Three proposed lower bounds for three attracting masses, 1, 2 and 5

In the 3D continuum (ħ = 1), three particles with masses 1, 2 and 5 have
H = p₁²/2 + p₂²/4 + p₃²/10 − 2/r₁₂ − 3/r₁₃ − 2/r₂₃.
E is the bottom of the spectrum at zero total momentum.
Test these claims.
(a) With reduced masses 2/3, 5/6 and 10/7, no pair can lie below its own ground state, so E ≥ −4/3 − 15/4 − 20/7.
(b) Pair 13 has at least −15/4, and particle 2, with reduced mass 3/2, is bound best when the pair is one point, so E ≥ −15/4 − (3/2)·4²/2.
(c) Replace each −g/r by its tangent in r², −3g/(2d) + gr²/(2d³), with g/d³ = mᵢmⱼ. All six modes then have frequency √8, so E ≥ 3√8 − 1.5·(8^(1/3) + 45^(1/3) + 40^(1/3)).

Final and intermediate bounds are rounded outwards (lower ones down, upper ones up) unless marked otherwise, with their coefficients rounded in the safe direction. Gaps come from the printed bounds.

1. A trial state. Any state's mean energy bounds E from above. Put r₁₂ = x + y, r₁₃ = x + z, r₂₃ = y + z, with volume r₁₂r₁₃r₂₃ dx dy dz. For the weight exp(−αx − βy − γz), let Π = αβγ. In units of 1/Π³, the overlap (the integral of 1) is 2(α + β + γ)(αβ + αγ + βγ) − 4Π, and the integral of 1/r₁₂ is 2α²β² + (α + β + γ)Π. By parts, ψ = e^(−F) has ⟨p²⟩ = ⟨∇²F⟩/2. Take ψ = exp(−r₁₂ − 2r₁₃ − 5r₂₃/2).
ψ² has (α, β, γ) = (6, 7, 9), Π = 378 and overlap 2·22·159 − 4·378 = 5484. 1/r₁₂ gives 2·42² + 8316 = 11844, 1/r₁₃ gives 2·54² + 8316 = 14148 and 1/r₂₃ gives 2·63² + 8316 = 16254.
Then p₁² gives 11844 + 2·14148 = 40140, p₂² gives 11844 + (5/2)·16254 = 52479 and p₃² gives 2·14148 + (5/2)·16254 = 68931. The kinetic energy is (1/2)·40140 + (1/4)·52479 + 0.1·68931 = 40082.85 and the net attraction is 2·11844 + 3·14148 + 2·16254 = 98640.
Multiplying the exponents by λ gives ⟨H⟩ ≤ 7.3091λ² − 17.986λ. At λ ≈ 1.230, E ≤ −17.986²/(4·7.3091) ≤ −11.06.

2. A bound that holds. Each of these momenta is conjugate to its pair's separation, and is squared using p₁ + p₂ + p₃ = 0:
k₁₂ = 0.6p₁ − 0.4p₂, k₁₂² = 0.6p₁² + 0.4p₂² − 0.24p₃²
k₁₃ = 0.8p₁ − p₃/5, k₁₃² = 0.8p₁² − 0.16p₂² + p₃²/5
k₂₃ = 2p₂/3 − p₃/3, k₂₃² = −2p₁²/9 + 2p₂²/3 + p₃²/3
The kinetic energy is at least 0.341k₁₂² + 0.446k₁₃² + 0.277k₂₃², term by term:
p₁²: 0.6·0.341 + 0.8·0.446 − (2/9)·0.277 ≤ 1/2
p₂²: 0.4·0.341 − 0.16·0.446 + (2/3)·0.277 ≤ 1/4
p₃²: −0.24·0.341 + 0.2·0.446 + (1/3)·0.277 ≤ 0.1
As ak² − g/r ≥ −g²/(4a), E ≥ −(4/0.341 + 9/0.446 + 4/0.277)/4 ≥ −11.59.

3. The claims.
(a) comes to −7.95 (rounded down), and is false: the trial state lies at least 3.11 below it. At zero total momentum the pairs' kinetic energies add up to the total only with the weights (mᵢ + mⱼ)/8, which are 3/8, 3/4 and 7/8.
(b) comes to −15.75, and is sound. In Jacobi coordinates the kinetic energy has no cross term, and at fixed r₁₃ the outer part can be shared as 2 : 2 between two atoms.
(c) comes to −4.98 (rounded down), and is false: the trial state lies at least 6.08 below it. −1/r is concave in r², so its tangents lie above it, and the number is an upper bound.

Result: −11.59 ≤ E ≤ −11.06. Relative to the trial state's total binding, 11.06, the gaps are 4.8% (shared kinetic energy) and 42.4% (claim (b)).